The terms of spin 2 of f⁶ with a reversed quadrupole force: a test of Hund's first rule by pair counting

Six electrons occupy the 14 states of one l = 3 shell, without spin–orbit coupling. They interact with the Slater–Condon parameters F₂ = −20, F₄ = 9 and F₆ = 1 (F₂ = F²/225, F₄ = F⁴/1089, F₆ = F⁶/7361.64, and F⁰ is dropped). Bound E, the lowest of the 16 terms of spin 2, and compare it with the term that Hund's rules pick.

Bounds are rounded outwards (lower ones down, upper ones up). Gaps and percentages come from the printed numbers.

H = Σ V_λ n_λ, where n_λ counts the pairs of orbital angular momentum λ, and the V_λ for λ = 0, 1, … are
¹S: 60 F₂ + 198 F₄ + 1716 F₆ = 2298
³P: 45 F₂ + 33 F₄ − 1287 F₆ = −1890
¹D: 19 F₂ − 99 F₄ + 715 F₆ = −556
³F: −10 F₂ − 33 F₄ − 286 F₆ = −383
¹G: −30 F₂ + 97 F₄ + 78 F₆ = 1551
³H: −25 F₂ − 51 F₄ − 13 F₆ = 28
¹I: 25 F₂ + 9 F₄ + F₆ = −418
Hund's term ⁷F occurs once and contains the determinant with m = 3, 2, 1, 0, −1, −2 up. That has n₁ = 15/7, n₃ = 5 and n₅ = 55/7, so E(⁷F) = −5745. Likewise m = 3, 2, 1, 0, −1 up and m = 3 down is a ⁵L state with n₁ = 9/7, n₂ = 5/42, n₃ = 7/2, n₄ ≈ 1.03, n₅ = 101/14 and n₆ = 61/33, so, from the unrounded numbers, E ≤ −2806.

Minimizing ⟨H⟩ over mean n_λ ≥ 0, under conditions that every state obeys, bounds E from below. Of the 15 pairs, spin 2 makes Y = n₁ + n₃ + n₅ = S(S + 1)/2 + 3·6·4/8 = 12 triplets. So E ≥ −24348, at n₁ = 12 and n₂ = 3. The squares of the charge and spin multipoles of rank k ≤ 6 can't be negative: G_k = 6 + 2 Σ R_k n_λ ≥ 0 and G′_k = 18 + 2 (Σ_(λ odd) − 3 Σ_(λ even)) R_k n_λ ≥ 0, with the 6j symbol R_k = 7(−1)^λ{3 3 λ; 3 3 k}. With v particles unpaired (the seniority), the quasi-spin Casimir gives n₀ = (6 − v)(10 − v)/28. The levels divide into 5 with v = 4 and 11 with v = 6, so n₀ ≤ 3/7.

Each step imposes the violated condition that raises the bound most. Bounds come from the unrounded minima.
1. G₆ = 6 + (1716 n₀ − 1287 n₁ + 715 n₂ − 286 n₃ + 78 n₄ − 13 n₅ + n₆)/858 is −9.5 there. Imposing G₆ ≥ 0 gives E ≥ −12077, at n₁ = 27/7, n₂ = 3 and n₃ = 57/7. In its place, G₁ (which was −21) would give −14481, G₃ (which was −5.0) would give −20581 and G′₆ (which was −7.5) would give −23921.
2. G₁ = 6 − (12 n₀ + 11 n₁ + 9 n₂ + 6 n₃ + 2 n₄ − 3 n₅ − 9 n₆)/6 is −96/7 there. Imposing G₁ ≥ 0 gives E ≥ −10508, at n₁ ≈ 4.88, n₂ ≈ 1.71, n₅ ≈ 7.12 and n₆ ≈ 1.29.
3. G₃ = 6 − (6 n₀ + 3 n₁ − n₂ − 3 n₃ − n₄ + 3 n₅ − n₆)/3 is −5 there. Imposing G₃ ≥ 0 gives E ≥ −9805, at n₁ ≈ 4.02, n₂ ≈ 1.13, n₃ = 5/2, n₅ ≈ 5.48 and n₆ ≈ 1.87.
Now all 13 hold. The linear program's multipliers give a certificate, in which no term after the first is negative in this sector. Using Σ n_λ = 15,
H = −960795/98 + (4665/2) n₀ + 2409 n₄ + (41613/49) G₆ + (1971/7) G₁ + (1971/14) G₃ + (6504/7) (Y − 12) ≥ −960795/98.

The best S = 2 vector in 17 determinants, with n_λ ≈ 0.05, 2.53, 1.07, 4.08, 0.32, 5.39, 1.56, gives E ≤ −6825. Its excess of 2980 over −9805 comes from the certificate's terms (multiplier times value in the unrounded state), led by (41613/49)·1.79 for G₆ (51%), 2409·0.320 for n₄ (26%), (1971/14)·3.05 for G₃ (14%), (1971/7)·0.500 for G₁ (5%) and (4665/2)·0.0490 for n₀ (4%). The linear program (1 ms) leaves a gap of 276% of 1080, that vector's distance to ⁷F. For O cubic in the fermion operators, O†O + OO† ≥ 0 has no three-body part. These T1 and T2 conditions (80 ms) raise the bound to −8825 (gap 185%).
So −3080 ≤ E − E(⁷F) ≤ −1080, with the lower bound from the run with T1 and T2, whose own certificate isn't printed. The trial state proves that ⁷F isn't the ground term.

Lower and upper bounds on the lowest term of each spin, measured from ⁷F:
S | how many | linear program | + T1, T2 | at most
3 | 1 | −1233 | −1025 | 0
2 | 16 | −4060 | −3080 | −1080
1 | 56 | −5918 | −4117 | −2954
0 | 46 | −6847 | −4379 | −1851
⁷F is the only term with S = 3, so that row is exactly 0.
These bounds leave S = 2, 1 or 0 open for the ground state.